Closing an energy window from both sides: 5 electrons in 7 orbitals of Si₃⁻ as a straight chain with spacing 2.30 Å

Si₃⁻, as a straight chain with spacing 2.30 Å. It lies along z. We keep 5 electrons in 7 localized ROHF/def2-SVP orbitals of the doublet, and freeze the other 38. Filled in the mean field: 1 = πx(Si1–Si2–Si3), 2 = πy(Si1–Si2–Si3). Half filled: 3 = px(Si1) − px(Si3). Empty: 4 = πy*(Si1–Si2), 5 = πy*(Si2–Si3), 6 = πx*(Si1–Si2–Si3), 7 = outer πx(Si1–Si2–Si3). Outer orbitals lie beyond the valence shells.

H = Σ h_pq E_pq + ½ Σ (pq|rs)(E_pq E_rs − δ_qr E_ps), where E_pq = a_p†a_q + b_p†b_q, and a and b annihilate up and down electrons. Our bounds are for this finite model, defined by these rounded integrals, with h_pq = h_qp, (pq|rs) = (qp|rs) = (rs|pq) and all others zero. Repulsion integrals under 5 were replaced by their mean field. All energies are in millihartree.
h11 = −966, h22 = −994, h33 = −826, h44 = −802, h55 = −802, h66 = −819, h77 = −317, h16 = 112, h17 = 108, h24 = 56, h25 = −56, h45 = −13, h67 = −30
(11|11) = 243, (11|22) = 232, (11|33) = 218, (11|44) = 215, (11|55) = 215, (11|66) = 250, (11|77) = 228, (22|22) = 264, (22|33) = 202, (22|44) = 230, (22|55) = 230, (22|66) = 241, (22|77) = 216, (33|33) = 229, (33|44) = 213, (33|55) = 213, (33|66) = 221, (33|77) = 223, (44|44) = 321, (44|55) = 156, (44|66) = 224, (44|77) = 215, (55|55) = 321, (55|66) = 224, (55|77) = 215, (66|66) = 269, (66|77) = 232, (77|77) = 232
(12|12) = 10, (13|13) = 74, (14|14) = 6, (15|15) = 6, (16|16) = 54, (17|17) = 23, (23|23) = 5, (24|24) = 52, (25|25) = 52, (26|26) = 8, (34|34) = 8, (35|35) = 8, (36|36) = 52, (37|37) = 24, (45|45) = 9, (46|46) = 7, (56|56) = 7, (67|67) = 19
(11|16) = −28, (11|17) = −30, (11|24) = −16, (11|25) = 16, (11|45) = −10, (11|67) = −5, (22|16) = −35, (22|17) = −30, (22|24) = −29, (22|25) = 29, (22|45) = −17, (33|16) = 15, (33|17) = −27, (33|24) = 5, (33|25) = −5, (33|67) = −17, (44|13) = 62, (44|17) = −30, (44|24) = 45, (44|25) = 45, (44|36) = 54, (44|37) = −18, (44|67) = −11, (55|13) = −62, (55|17) = −30, (55|24) = −45, (55|25) = −45, (55|36) = −54, (55|37) = 18, (55|67) = −11, (66|16) = −37, (66|17) = −36, (66|24) = −21, (66|25) = 21, (66|45) = −14, (77|17) = −35, (77|67) = −16
(12|46) = 6, (12|56) = −6, (13|24) = 37, (13|25) = 37, (13|36) = 57, (13|37) = −19, (14|26) = 5, (14|34) = 5, (15|26) = −5, (15|35) = −5, (16|24) = 27, (16|25) = −27, (16|45) = 16, (16|67) = −19, (17|67) = 6, (24|36) = 29, (24|37) = −11, (24|45) = 14, (24|67) = −10, (25|36) = 29, (25|37) = −11, (25|45) = −14, (25|67) = 10, (34|46) = 6, (35|56) = −6, (36|37) = −15, (45|67) = −6

We want a narrow window on the energy E of the lowest doublet. Is the lower bound or the trial state more at fault? The variational 2-RDM (two-electron reduced density matrix) lower bound, or bootstrap, is a semidefinite program. Its unknowns are the one- and two-body moments (expectation values), and it minimizes ⟨H⟩ under conditions that the true state meets. The moments that it finds, the minimizer, need not be those of any state. They can be taken real, and averaged over spin rotations and the changes of orbitals' signs that leave H unchanged. For an open shell, averaging over rotations makes the program smaller but the bound weaker. We start with the sum rules ⟨N⟩ = 5, ⟨E_pq N⟩ = 5⟨E_pq⟩ and ⟨S²⟩ = ¾, and with ⟨O†O⟩ ≥ 0 for every O that removes two electrons (the P condition), adds two (Q) or moves one (G). At each step we try further conditions, going on to larger ones, up to a limit, if none gains much. We shortlist them by their results, and from that list keep the cheapest that gains at least half as much as the best. We then try some larger trial states, and take the smallest that would gain more than that condition did. As if full CI were out of reach, we allow at most 416 coefficients.

For orbital 1, say, α1 = a1†a1, β1 = b1†b1, α1′ = 1 − α1, n1 = E11, m1 = 2 − n1, q1 = n1 − 1, S1 is its spin, and z1, s1 and d1 project on zero, single and double occupation. A configuration lists the number of electrons in each orbital. The upper bound comes from a cheap configuration-interaction (CI) trial state, here CI in the configurations 2210000, 1210010, 1121000, 1120100 and 0210020, at −2609.466. Its main configurations, with their weights rounded down, are 2210000 89.4%, 1210010 4.4%, 0210020 2.3%, 1121000 1.8%, 1120100 1.8%. We start from the minimizer's likeliest configuration, and add others, now and later, in order of their gains in perturbation theory. Numbers are computed in floating point unless they are called proved. Proved bounds are rounded outwards. Unproved energies and gains can be off by 1 in their last digit, as we round them so that they add up. Working uses the printed numbers, an expectation value given without working uses the unrounded moments, and a 0 may be a small number rounded.

Step 1. P, Q and G give −2659.450, which leaves a gap of 49.984. We show a few of the moments, rounded, in units of 10⁻⁴. We mostly pick ones that differ a lot from the trial state's, or that a test below depends on.
moment | meaning | trial state | minimizer
q3 | excess electrons in orbital 3 | 378 | −3429
s3 | orbital 3 singly occupied | 9622 | 6171
m1n6 | holes in πx(Si1–Si2–Si3) times electrons in πx*(Si1–Si2–Si3) | 1384 | 1909
m1q3 | holes in πx(Si1–Si2–Si3) times excess electrons in orbital 3 | 378 | 1331
m2n4 | holes in πy(Si1–Si2–Si3) times electrons in πy*(Si1–Si2) | 189 | 2718
m2n5 | holes in πy(Si1–Si2–Si3) times electrons in πy*(Si2–Si3) | 189 | 2718
E54 | an electron from πy*(Si1–Si2) to πy*(Si2–Si3) | 189 | 2230
Against the trial state, the minimizer changes the terms of H that move no electrons by +92.75. Among the others, it saves most on moving an electron from πy*(Si1–Si2) to πy*(Si2–Si3) (−25.82), then a pair from πx(Si1–Si2–Si3) to orbital 3 (−19.31), then an electron from πy(Si1–Si2–Si3) to πy*(Si1–Si2) (−18.16).

Erdahl's T1 condition is ⟨O†O + OO†⟩ ≥ 0 for any sum O of products of three annihilators. The three-body terms cancel. T2 is like T1, but for products of a creator followed by two annihilators. The negative eigenvalues of the whole T1 matrix, over spin orbitals, add up to −11849 in those units, with most weight on products of the orbitals 245 (18%), 136 (13%), 133 (9%) and 134 (6%). Those of T2 add up to −30098, led by 2†13 (6%), 1†13 (4%), 1†24 (3%) and 1†25 (3%).

To find the numbered tests, we scan thousands of simple inequalities at the minimizer, and pick a few that it breaks, favouring short ones with a large estimated gain.

(1) An odd number of electrons in πx(Si1–Si2–Si3), orbital 3 and πx*(Si1–Si2–Si3) leaves a net spin. With Y = m1 − q3 − n6 and T = S1 + S3 + S6, Y + 2Tz is odd, so its square is at least 1, and averaging over rotations gives 3Y² + 4T² ≥ 3.
⟨Y²⟩ = ⟨1 + m1 + n6 + 2 z1 − s3 + 2 d6 − 2 m1q3 − 2 m1n6 + 2 q3n6⟩ = 10000 + 2107 + 1055 + 2(787) − 6171 + 2(267) − 2(1331) − 2(1909) + 2(−25) = 2569
⟨T²⟩ = ⟨¾ s1 + ¾ s3 + ¾ s6 + 2 S1·S3 + 2 S1·S6 + 2 S3·S6⟩ = ¾(532) + ¾(6171) + ¾(521) + 2(−234) + 2(−151) + 2(−571) = 3506
⟨3Y² + 4T² − 3⟩ = 3(2569) + 4(3506) − 30000 = −8269, which is impossible. The trial state gives 0.

(2) X = n4 + n5 − m2, the electrons in πy(Si1–Si2–Si3), πy*(Si1–Si2) and πy*(Si2–Si3) less 2, takes integer values, so X² ≥ X.
⟨X⟩ = ⟨n4 + n5 − m2⟩ = 3343 + 3343 − 2215 = 4471
⟨X²⟩ = ⟨m2 + n4 + n5 + 2 z2 + 2 d4 + 2 d5 − 2 m2n4 − 2 m2n5 + 2 n4n5⟩ = 2215 + 3343 + 3343 + 2(705) + 2(417) + 2(417) − 2(2718) − 2(2718) + 2(724) = 2555
⟨½X(X − 1)⟩ = ½(2555) − ½(4471) = −958, which is impossible. The trial state gives 0.

Braces limit O to some orbitals. Three sets in braces give the orbitals for each of O's three factors. Doublet or quartet limits O to that spin.
A condition's cost is its number of Lagrange multipliers: one for an equation or inequality, and r(r + 1)/2 for each spin block with r rows, which makes 3724 for P, Q and G. Its least eigenvalue is that of its matrix at the current minimizer, in the moments' units, with a row for each distinct product of operators. Its gain is the rise in the bound when we add it and solve again.
To search for good orbitals for a type of condition, we estimate the gains of many choices, solve with up to three of the most promising, and list the best. Other candidates may just take the orbitals of a numbered test. In all we solve with 13 conditions, and list 6.
condition | cost | least eigenvalue | gain
(1) alone | 1 | – | 1.405
(2) alone | 1 | – | 2.325
T1 on {2,4,5} | 37 | −550 | 2.837
doublet T2 on {2,4,5}†{1,3,6}{1,3,6} | 378 | −362 | 2.552
quartet T2 on {1,2,4,5,6}†{1,4,5}{2,4,5} | 465 | −211 | 1.170
T1 on {2,3}{1,2,5}{2,4,6} | 513 | −344 | 3.527
We keep (2) alone, and the gap falls to 47.659.

We can also lower the upper bound. The trial state has 8 coefficients, one for each spin-adapted configuration, and we try some with more.
trial state | coefficients | fall in energy
the same CI with 2012000, 2010200, 1111010 and 1110110 added | 20 | 12.227
the same CI with 2012000, 2010200, 1111010, 1110110, 2101010, 2100110, 1022000 and 1020200 added | 26 | 17.946
CISDT (up to three electrons moved from 2210000) | 345 | 26.245
CI with at most three singly occupied orbitals | 385 | 18.963
We move to the same CI with 2012000, 2010200, 1111010 and 1110110 added, at −2621.693, and the gap falls to 35.432.

Step 2.
moment | meaning | trial state | minimizer
q3 | excess electrons in orbital 3 | 242 | −2959
s3 | orbital 3 singly occupied | 9758 | 6774
S3·S6 | spin correlation of orbital 3 and πx*(Si1–Si2–Si3) | −209 | −550
E54 | an electron from πy*(Si1–Si2) to πy*(Si2–Si3) | 77 | 1890
E63² | a pair from orbital 3 to πx*(Si1–Si2–Si3) | 0 | 378

The negative eigenvalues of T1 add up to −8090, led by 245 (13%), 236 (6%), 234 (6%) and 235 (6%). Those of T2 add up to −28207, led by 2†24 (4%), 2†25 (4%), 3†16 (4%) and 6†36 (3%).

(3) An orbital that is empty or doubly occupied acts as a spin ½ (Anderson's pseudospin), which adding a pair flips. W = ¼[(n3 − 1)(n6 − 1) + (E36² + E63²)] is a product of the pseudospins of orbital 3 and πx*(Si1–Si2–Si3). It is ¼ or −¾ if neither is singly occupied, and otherwise 0. So W ≤ ¼(1 − s3).
⟨¼(1 − s3) − W⟩ = ⟨¼ + ¼ q3 − ¼ s3 − ¼ q3n6 − ½ E63²⟩ = 2500 + ¼(−2959) − ¼(6774) − ¼(191) − ½(378) = −170, which is impossible. The trial state gives 121.

(4) The spin of orbital 3 can couple to πx*(Si1–Si2–Si3) only while that holds one electron, and S3·S6 is −¾ in a singlet and ¼ in a triplet. So S3·S6 ≥ −¾ s6.
⟨¾ s6 + S3·S6⟩ = ¾(506) + (−550) = −170.5, which is impossible. The trial state gives 176. Mixing in 170.5/346.5 ≈ 49% of the trial state would repair it, so alone it can close at most that much of the gap.

We can ask that a few orbitals have a positive reduced density matrix, with only the electron numbers and spins that the other orbitals can complete. Its higher moments are new unknowns, shared with any other condition on those orbitals. A density matrix has a row for each allowed state. Higher moments are chosen to make the least eigenvalue as large as possible, even where kept conditions share them.
We solve with 22 conditions, and list 9. From a long list like this one we also drop some at random, but never the best of all.
condition | cost | least eigenvalue | gain
(4) alone | 1 | – | 0.139
density matrix of {3,6} | 15 | −85 | 0.296
(4) for every choice of orbitals | 42 | – | 0.139
T1 on {2,3}{1,2,5}{2,4,6} | 513 | −218 | 1.202
doublet T2 on {1,6}†{1,3,6}{2,4,5} | 666 | −330 | 1.797
density matrix of {2,4,5,6} | 847 | −8.2 | 3.125
T1 on {1,2,4,5,6} | 875 | −242 | 1.107
quartet T2 on {1,2,3,4,5,6}†{1,4,5,6}{2,4,5,6} | 1830 | −350 | 2.430
T2 on {2,3,4,5,6}†{2,5}{2,4,5,6} | 2155 | −336 | 1.611
We keep doublet T2 on {1,6}†{1,3,6}{2,4,5}, and the gap falls to 33.635.

trial state | coefficients | fall in energy
the same CI with 1022000 and 1020200 added | 22 | 3.539
the same CI with 1022000, 1020200, 1012010 and 1010210 added | 26 | 4.959
CISD (up to two electrons moved from 2210000) | 141 | 6.709
multireference CISD (up to two electrons moved from 2210000 or 1210010) | 248 | 11.922
We move to the same CI with 1022000 and 1020200 added, at −2625.232, and the gap falls to 30.096.

Step 3.
moment | meaning | trial state | minimizer
d6 | πx*(Si1–Si2–Si3) doubly occupied | 176 | 297
q3 | excess electrons in orbital 3 | 464 | −2905
s3 | orbital 3 singly occupied | 9536 | 6816
m2n4 | holes in πy(Si1–Si2–Si3) times electrons in πy*(Si1–Si2) | 780 | 2341
E54 | an electron from πy*(Si1–Si2) to πy*(Si2–Si3) | 152 | 2011
Against the trial state, the minimizer changes the terms of H that move no electrons by +72.64. Among the others, it saves most on moving an electron from πy*(Si1–Si2) to πy*(Si2–Si3) (−23.91), then an electron from πy(Si1–Si2–Si3) to πy*(Si1–Si2) (−15.75), then an electron from πy(Si1–Si2–Si3) to πy*(Si2–Si3) (−15.75).

The negative eigenvalues of T1 add up to −6362, led by 245 (15%), 126 (11%), 124 (9%) and 125 (9%). Those of T2 add up to −22335, led by 2†24 (4%), 2†25 (4%), 4†25 (3%) and 5†24 (3%).

(5) An odd number of electrons in πy(Si1–Si2–Si3), πy*(Si1–Si2) and πy*(Si2–Si3) leaves a net spin. With Y = m2 − n4 − n5 + 1 and T = S2 + S4 + S5, Y + 2Tz is odd, so 3Y² + 4T² ≥ 3.
⟨Y²⟩ = ⟨1 + 3 m2 − n4 − n5 + 2 z2 + 2 d4 + 2 d5 − 2 m2n4 − 2 m2n5 + 2 n4n5⟩ = 10000 + 3(2212) − 3143 − 3143 + 2(733) + 2(377) + 2(377) − 2(2341) − 2(2341) + 2(983) = 5926
⟨T²⟩ = ⟨¾ s2 + ¾ s4 + ¾ s5 + 2 S2·S4 + 2 S2·S5 + 2 S4·S5⟩ = ¾(746) + ¾(2388) + ¾(2388) + 2(−551) + 2(−551) + 2(164) = 2265.5
⟨3Y² + 4T² − 3⟩ = 3(5926) + 4(2265.5) − 30000 = −3160, which is impossible. The trial state gives 146.

(6) While πx*(Si1–Si2–Si3) holds one electron, the other orbitals have spin 0 or 1, to make ½ in all. Then S6·S = ½(S² + S6² − (S − S6)²) is ¾ or −¼. So S6·S ≥ −¼ s6.
⟨S6·S⟩ = ⟨¾ s6 + S1·S6 + S2·S6 + S3·S6 + S4·S6 + S5·S6 + S6·S7⟩ = ¾(512) + (−179) + 64 + (−382) + (−132) + (−132) + (−1) = −378
⟨¼ s6 + S6·S⟩ = ¼(512) + (−378) = −250, which is impossible. The trial state gives 310. So alone it can close at most 250/560 ≈ 45% of the gap.

We solve with 12 conditions, and list 7.
condition | cost | least eigenvalue | gain
(6) alone | 1 | – | 0.157
(5) alone | 1 | – | 0.082
(6) for every choice of orbitals | 7 | – | 0.176
density matrix of {2,4,5,6} | 847 | −7.2 | 2.648
T2 on {2,4,5,6} | 2380 | −309 | 1.319
T1 on {1,2,3,4,5,6} | 2695 | −409 | 3.978
T2 on {1,3,4,5,6}†{2,4,5}{2,4,5,6} | 3315 | −172 | 1.657
We keep the density matrix of {2,4,5,6}, and the gap falls to 27.448.

trial state | coefficients | fall in energy
the same CI with 2111000 and 2110100 added | 26 | 1.716
the same CI with 2111000, 2110100, 2101010 and 2100110 added | 30 | 4.604
CISD (up to two electrons moved from 2210000) | 141 | 3.170
multireference CISD (up to two electrons moved from 2210000, 1210010 or 1121000) | 317 | 10.347
We move to the same CI with 2111000, 2110100, 2101010 and 2100110 added, at −2629.836, and the gap falls to 22.844.

Step 4.
moment | meaning | trial state | minimizer
d6 | πx*(Si1–Si2–Si3) doubly occupied | 157 | 305
q3 | excess electrons in orbital 3 | 293 | −2363
s3 | orbital 3 singly occupied | 9483 | 7208
S3·S6 | spin correlation of orbital 3 and πx*(Si1–Si2–Si3) | −171 | −352
E54 | an electron from πy*(Si1–Si2) to πy*(Si2–Si3) | 127 | 1738

The negative eigenvalues of T1 add up to −4478, led by 126 (22%), 124 (10%), 125 (10%) and 245 (6%). Those of T2 add up to −14903, led by 6†26 (4%), 3†16 (4%), 6†36 (4%) and 6†16 (4%).

(7) The spin of πx*(Si1–Si2–Si3) can't pair fully with πx(Si1–Si2–Si3), orbital 3, πy*(Si1–Si2) and πy*(Si2–Si3) at once. They have spin j ≤ 2, and its product with a spin ½ is at least −(j + 1)/2. So S6·(S1 + S3 + S4 + S5) ≥ −(3/2) s6.
⟨(3/2) s6 + S1·S6 + S3·S6 + S4·S6 + S5·S6⟩ = (3/2)(459) + (−169) + (−352) + (−156) + (−156) = −144.5, which is impossible. The trial state gives 513. So alone it can close at most 144.5/657.5 ≈ 22% of the gap.

We solve with 10 conditions, and list 6.
condition | cost | least eigenvalue | gain
(7) alone | 1 | – | 0.046
T1 on {1,2,3,6}{1,2,3,6}{2,3,4,5,6} | 1514 | −231 | 2.759
T2 on {1,3,4,6} | 2380 | −135 | 0.604
T1 on {1,2,3,4,5,6} | 2695 | −303 | 3.337
doublet T2 on {1,3,5,6}†{2,4,5}{1,2,4,5,6} | 3570 | −126 | 0.414
quartet T2 on {1,2,3,4,5,6} | 4095 | −253 | 2.328
We keep T1 on {1,2,3,6}{1,2,3,6}{2,3,4,5,6}, and the gap falls to 20.085.

trial state | coefficients | fall in energy
the same CI with 1011110, 1012010, 1010210, 1101020 and 1100120 added | 43 | 3.604
the same CI with 1011110, 1012010, 1010210, 1101020, 1100120, 0012020, 0010220 and 1210001 added | 47 | 4.538
multireference CISD (up to two electrons moved from 2210000 or 1210010) | 248 | 3.779
CISDT (up to three electrons moved from 2210000) | 345 | 5.875
We move to the same CI with 1011110, 1012010, 1010210, 1101020 and 1100120 added, at −2633.440, and the gap falls to 16.481.

Step 5.
moment | meaning | trial state | minimizer
d6 | πx*(Si1–Si2–Si3) doubly occupied | 150 | 255
q3 | excess electrons in orbital 3 | 286 | −2489
s3 | orbital 3 singly occupied | 9449 | 6850
S1·S6 | spin correlation of πx(Si1–Si2–Si3) and πx*(Si1–Si2–Si3) | −31 | −154
E54 | an electron from πy*(Si1–Si2) to πy*(Si2–Si3) | 184 | 1829
Against the trial state, the minimizer changes the terms of H that move no electrons by +56.16. Among the others, it saves most on moving an electron from πy*(Si1–Si2) to πy*(Si2–Si3) (−20.78), then a pair from πx(Si1–Si2–Si3) to orbital 3 (−9.69), then an electron from πy(Si1–Si2–Si3) to πy*(Si1–Si2) (−9.35).

The negative eigenvalues of T1 add up to −834, led by 245 (17%), 116 (10%), 124 (7%) and 125 (7%). Those of T2 add up to −7333, led by 6†16 (6%), 6†36 (6%), 6†26 (5%) and 3†16 (4%).

(8) This tests the amplitude for moving an electron from πx(Si1–Si2–Si3) to πx*(Si1–Si2–Si3) with the T2 operators u = b6†a1a6, v = b1†a1a6 and w = b3†a3a6, writing (u,v) for ⟨u†v + vu†⟩.
(u,u) = ⟨α1α6β6′ + α1′α6′β6⟩ = ⟨½ n6 − d6 + ⅔ S1·S6⟩ = ½(1015) − 255 + ⅔(−154) ≈ 150
(v,v) = ⟨α1β1′α6 + α1′β1α6′⟩ = ⟨½ m1 − z1 + ⅔ S1·S6⟩ = ½(2225) − 659 + ⅔(−154) ≈ 351
(w,w) = ⟨α3β3′α6 + α3′β3α6′⟩ = ⟨½ s3 + ⅔ S3·S6⟩ = ½(6850) + ⅔(−378) = 3173
(u,v) = ⟨b6†b1α1′ − b6†b1α6⟩ = ⟨−½ E61n6 + ½ E61m1⟩ = −½(201) + ½(−130) = −165.5
(u,w) = ⟨−a3†b6†b3a1⟩ = ⟨−⅙ E61 − ⅙ E61q3 − ⅓ E31E63⟩ = −⅙(−1257) − ⅙(412) − ⅓(−1824) ≈ 749
(v,w) = ⟨−a1†b3†b1a3⟩ = ⟨⅔ S1·S3⟩ = ⅔(−197) ≈ −131
For O = 4u + v − w, (O,O) = 16(150) + 351 + 3173 + 8(−165.5) − 8(749) − 2(−131) = −1130, which is impossible. The trial state gives 3804. So alone it can close at most 1130/4934 ≈ 23% of the gap.

T2′ extends T2 by letting each of its two squares add its own single annihilators, on any of the same orbitals, to O.
We solve with 13 conditions, and list 7.
condition | cost | least eigenvalue | gain
(8) alone | 1 | – | 0.068
doublet T2 on {1,3,6}†{1,3,6}{2,4,5} | 1485 | −71 | 0.356
T1 on {1,2,3,4,5,6} | 2695 | −177 | 0.578
quartet T2 on {1,2,3,4,5,6} | 4095 | −121 | 1.032
T2′ on {1,3,4,5,6}†{1,2}{1,2,3,4,5} | 4908 | −191 | 2.244
T2 on {1,2,3,5,6}†{3,6}{1,2,4,5,6} | 5595 | −91 | 0.459
all of T1 | 6958 | −178 | 0.624
We keep T2′ on {1,3,4,5,6}†{1,2}{1,2,3,4,5}, and the gap falls to 14.237.

trial state | coefficients | fall in energy
the same CI with 2011100, 0012020 and 0010220 added | 47 | 1.342
multireference CISD (up to two electrons moved from 2210000 or 1210010) | 248 | 0.175
multireference CISD (up to two electrons moved from 2210000, 1210010 or 1121000) | 317 | 2.139
CISDT (up to three electrons moved from 2210000) | 345 | 2.271
We move to CISDT (up to three electrons moved from 2210000), at −2635.711, and the gap falls to 11.966.

We stop here, at our limit of five steps.

These five additions cost 7936. Leaving out each addition in turn would lose 0.000, 0.000, 1.388, 1.503 and 2.244. So doublet T2 on {1,6}†{1,3,6}{2,4,5}, for one, could now be dropped. For comparison, with the last trial state, P, Q and G would leave 15.809 with all of T1 at a cost of 6958, or 6.384 with all of T2′ at a cost of 74781.

For the member of the multiplet with Sz = S, which S₊ annihilates, instead of the average over rotations, P, Q and G alone would cost 10675 and leave an energy gap of 16.726.

For the conditions that we kept, the Lagrange multipliers write H as a constant plus terms with nonnegative expectation values (a sum-of-squares certificate, too long to print). Rounding them and the trial state, checking in exact arithmetic and rounding the result outwards proves −2647.677 ≤ E ≤ −2635.710.
Evaluating the certificate in the trial state shows where the remaining gap is, rounded so as to add up: 1.423 in P, 0.170 in Q, 6.718 in G, 0.330 in the density matrix of {2,4,5,6}, 1.810 in T1 on {1,2,3,6}{1,2,3,6}{2,3,4,5,6} and 1.515 in T2′ on {1,3,4,5,6}†{1,2}{1,2,3,4,5}. The other conditions have under 0.001 each. Full CI, which is affordable here, gives −2636.550, so 0.839 of the gap is the trial state's own error.